Completing the square for a well with exponential walls

(a) A particle on the line has H = −d²/dx² + V with V = (1/4)e^(−2x) + (1/4)e^(−x) + 9e^(2x) (ħ²/2m = 1). E₀ is its lowest energy. Bound E₀ from below by factorizing H, and from above by a trial state.
(b) As in (a), with V = (1/4)e^(−2x) + 2e^(−x) + 9e^(2x).
(c) As in (a), with V = (1/4)e^(−2x) + 9e^(−x) + 9e^(2x).

Bounds are rounded outwards (lower ones down, upper ones up). Gaps, and the percentages by which bounds miss, come from the rounded numbers as printed.

(a) Put y = e^(−x) > 0, so that y′ = −y and V = y²/4 + y/4 + 9/y².

For real W(x), integrating ‖ψ′ + Wψ‖² by parts gives H = A†A + U, with A = d/dx + W and U = V + W′ − W². As A†A ≥ 0, E₀ ≥ inf U, and a number lies under U if the difference can be written with no negative term.

With W = ay, U = (1/4 − a²)y² + (1/4 − a)y + 9/y², and inf U is largest near a = −0.214. For W = −y/4,
  W′ = y/4 and W² = y²/16
  U = 3y²/16 + y/2 + 9/y²
  y²(U − 23/6) = 3y⁴/16 + y³/2 − 23y²/6 + 9 = y(y − 7/3)²(3y/16 + 11/8) + (25/16)(y − 12/5)² + y/72 ≥ 0
so E₀ ≥ 23/6 > 3.83.

With W = by + a/y, U = (1/4 − b²)y² + (1/4 − b)y − 2ab + a/y + (9 − a²)/y², and inf U is largest near a = 3.00 and b = −0.500. For W = 3/y − y/2,
  W′ = y/2 + 3/y and W² = y²/4 − 3 + 9/y²
  U = 3y/4 + 3 + 3/y
  y(U − 6) = 3y²/4 − 3y + 3 = (3/4)(y − 2)² ≥ 0
so E₀ ≥ 6.

Upper bound. The mean energy of any trial state is at least E₀. Take ψ = φ = y^(13/4) e^(−5y/4), so that ψ′/φ = 5y/4 − 13/4. Averaging over the normalized φ², ⟨yⁿ⁺¹⟩/⟨yⁿ⟩ = (2n + 13)/5, so ⟨1/y²⟩ = 25/99, ⟨y⟩ = 13/5 and ⟨y²⟩ = 39/5. Then
  kinetic = ⟨25y²/16 − 65y/8 + 169/16⟩ = 195/16 − 169/8 + 169/16 = 13/8
  potential = ⟨y²/4 + y/4 + 9/y²⟩ = 39/20 + 13/20 + 25/11 = 268/55
and E₀ ≤ 13/8 + 268/55 = 2859/440 < 6.50.

So 6.00 ≤ E₀ ≤ 6.50, a gap of 18% of the zero-point energy (2.74). Numerically (uncertified) E₀ ≈ 6.334. On the same scale the lower bounds 3.83 and 6.00 miss it by 91% and 12%, and the upper by 6.1%. In the numerical state, and for the last W, ⟨A†A⟩ makes up 7% of E₀ − 6 and ⟨U − 6⟩ the other 93%.

(b) Put y = e^(−x) > 0, so that y′ = −y and V = y²/4 + 2y + 9/y².

With W = ay, U = (1/4 − a²)y² + (2 − a)y + 9/y², and inf U is largest near a = −0.273. For W = −y/2,
  W′ = y/2 and W² = y²/4
  U = 5y/2 + 9/y²
  y²(U − 36/5) = 5y³/2 − 36y²/5 + 9 = (y − 2)²(5y/2 + 1) + (9/5)(y − 5/3)² ≥ 0
so E₀ ≥ 36/5 = 7.2.

With W = by + a/y, U = (1/4 − b²)y² + (2 − b)y − 2ab + a/y + (9 − a²)/y², and inf U is largest near a = 2.24 and b = −0.500. For W = 2/y − y/2,
  W′ = y/2 + 2/y and W² = y²/4 − 2 + 4/y²
  U = 5y/2 + 2 + 2/y + 5/y²
  y²(U − 73/8) = 5y³/2 − 57y²/8 + 2y + 5 = (y − 7/4)²(5y/2 + 13/8) + y/32 + 3/128 ≥ 0
so E₀ ≥ 73/8 > 9.12.

With W = ky + b + a/y, U = (1/4 − k²)y² + (−2bk − k + 2)y − 2ak − b² + (a − 2ab)/y + (9 − a²)/y², and inf U is largest near a = 3.00, b = −0.627 and k = −0.500. For W = −y/2 − 1/2 + 3/y,
  W′ = y/2 + 3/y and W² = y²/4 + y/2 − 11/4 − 3/y + 9/y²
  U = 2y + 11/4 + 6/y
  y(U − 29/3) = 2y² − 83y/12 + 6 = 2(y − 83/48)² + 23/1152 ≥ 0
so E₀ ≥ 29/3 > 9.66.

Upper bound. Take ψ = φ = y⁴ e^(−2y), so that ψ′/φ = 2y − 4. Averaging over the normalized φ², ⟨yⁿ⁺¹⟩/⟨yⁿ⟩ = (n + 8)/4, so ⟨1/y²⟩ = 8/21, ⟨y⟩ = 2 and ⟨y²⟩ = 9/2. Then
  kinetic = ⟨4y² − 16y + 16⟩ = 18 − 32 + 16 = 2
  potential = ⟨y²/4 + 2y + 9/y²⟩ = 9/8 + 4 + 24/7 = 479/56
and E₀ ≤ 2 + 479/56 = 591/56 < 10.56.

So 9.66 ≤ E₀ ≤ 10.56, a gap of 29% of the zero-point energy (3.15). Numerically (uncertified) E₀ ≈ 10.338. On the same scale the lower bounds 7.20, 9.12 and 9.66 miss it by 100%, 39% and 22%, and the upper by 7.0%. In the numerical state, and for the last W, ⟨A†A⟩ makes up 12% of E₀ − 29/3 and ⟨U − 29/3⟩ the other 88%.

(c) Put y = e^(−x) > 0, so that y′ = −y and V = y²/4 + 9y + 9/y².

With W = ay, U = (1/4 − a²)y² + (9 − a)y + 9/y², and inf U is largest near a = −0.406. For W = −y/2,
  W′ = y/2 and W² = y²/4
  U = 19y/2 + 9/y²
  y²(U − 88/5) = 19y³/2 − 88y²/5 + 9 = (y − 6/5)²(19y/2 + 1/5) + 5(y − 33/25)² ≥ 0
so E₀ ≥ 88/5 = 17.6.

With W = b + a/y, U = y²/4 + 9y − b² + (a − 2ab)/y + (9 − a²)/y², and inf U is largest near a = 3.00 and b = −2.28. For W = 3/y − 2,
  W′ = 3/y and W² = 4 − 12/y + 9/y²
  U = y²/4 + 9y − 4 + 15/y
  y(U − 1255/64) = y³/4 + 9y² − 1511y/64 + 15 = (y − 5/4)²(y/4 + 48/5) + y²/40 ≥ 0
so E₀ ≥ 1255/64 > 19.60.

Upper bound. Take ψ = φ = y^(11/2) e^(−4y), so that ψ′/φ = 4y − 11/2. Averaging over the normalized φ², ⟨yⁿ⁺¹⟩/⟨yⁿ⟩ = (n + 11)/8, so ⟨1/y²⟩ = 32/45, ⟨y⟩ = 11/8 and ⟨y²⟩ = 33/16. Then
  kinetic = ⟨16y² − 44y + 121/4⟩ = 33 − 121/2 + 121/4 = 11/4
  potential = ⟨y²/4 + 9y + 9/y²⟩ = 33/64 + 99/8 + 32/5 = 6173/320
and E₀ ≤ 11/4 + 6173/320 = 7053/320 < 22.05.

So 19.60 ≤ E₀ ≤ 22.05, a gap of 56% of the zero-point energy (4.39). Numerically (uncertified) E₀ ≈ 21.785. On the same scale the lower bounds 17.60 and 19.60 miss it by 95% and 50%, and the upper by 6.0%. In the numerical state, and for the last W, ⟨A†A⟩ makes up 32% of E₀ − 1255/64 and ⟨U − 1255/64⟩ the other 68%.